Ground state of 5 logarithmic charges on the half-line x > −1 beside 2 fixed charges

5 classical unit charges move on the half-line x > −1, with the pair energy −ln|x − x′|. Each also has the energy U(x) = (1/2)x − 5 ln|x + 1| − (3/2) ln|x|, from a uniform field, a charge 5 fixed at −1 and a charge 3/2 fixed at 0. Find the lowest energy E₀, and how many charges lie on each side of 0.

Bounds, including the cost of any other n, are rounded outwards (lower ones down, upper ones up). Gaps come from the printed bounds.

With the order fixed, and the number n of charges left of 0, every term is convex, so the energy lies above its tangent plane and a stationary point is that sector's minimum. Following Stieltjes, let y = Π(x − x_i). The force on x_i from the other mobile charges is y″/(2y′), and must equal U′ = 1/2 − 5/(x + 1) − (3/2)/x. So (x² + x)y″ + (−x² + 12x + 3)y′ vanishes at all 5 zeros of y, and is a multiple of y. The leading power fixes the factor as −5x + λ, with λ still free.

Moving −5xy to the left leaves a tridiagonal eigenvalue problem for λ:
1 ↦ 5x
x ↦ 4x² + 12x + 3
x² ↦ 3x³ + 26x² + 8x
x³ ↦ 2x⁴ + 42x³ + 15x²
x⁴ ↦ x⁵ + 60x⁴ + 24x³
x⁵ ↦ 80x⁵ + 35x⁴
The leading minors of λ minus this matrix, by the three-term recursion, are
λ
λ² − 12λ − 15
λ³ − 38λ² + 265λ + 390
λ⁴ − 80λ³ + 1816λ² − 10200λ − 15705
λ⁵ − 140λ⁴ + 6568λ³ − 117336λ² + 583575λ + 923580
λ⁶ − 220λ⁵ + 17733λ⁴ − 639976λ³ + 9906895λ² − 45405420λ − 73336725

The last has 6 real roots. Each gives a y with a different n, as isolating its zeros in interval arithmetic shows, so every sector is covered. Σx and E use the unrounded zeros.
λ | Σx | zeros | n | E, at least
−1.247 | 81.247 | 5.976, 10.037, 14.898, 21.005, 29.332 | 0 | −70.256404
10.995 | 69.005 | −0.253, 8.295, 13.384, 19.595, 27.984 | 1 | −59.6928
25.496 | 54.504 | −0.407, −0.161, 11.168, 17.685, 26.219 | 2 | −44.1856
42.149 | 37.851 | −0.518, −0.29, −0.114, 14.915, 23.858 | 3 | −23.5126
60.898 | 19.102 | −0.601, −0.397, −0.221, −0.086, 20.408 | 4 | 2.6257
81.709 | −1.709 | −0.665, −0.484, −0.318, −0.175, −0.068 | 5 | 34.6249
Each sector attains its E, so −70.256404 ≤ E₀ ≤ −70.256403, with n = 0. Any other n costs at least 10 more. For n = 0, y ≈ x⁵ − 81.25x⁴ + 2471x³ − 34966x² + 228900x − 550600.

Cluster bounds, for comparison. Averaging over all subsets of m charges, E is 20/(m(m − 1)) times the mean energy of a subset in the weaker field tU, with t = (m − 1)/4. The same equation gives a subset's minimum. The last column is the gap per pair, relative to the unit coupling.
m | t | best positions | minimum | factor | lower bound | gap
2 | 1/4 | 8.005, 24.492 | −7.51503 | 10 | −75.151 | 49%
3 | 1/2 | 6.902, 14.89, 26.955 | −21.73339 | 10/3 | −72.445 | 22%
4 | 3/4 | 6.334, 11.679, 18.61, 28.374 | −42.65943 | 5/3 | −71.100 | 8.4%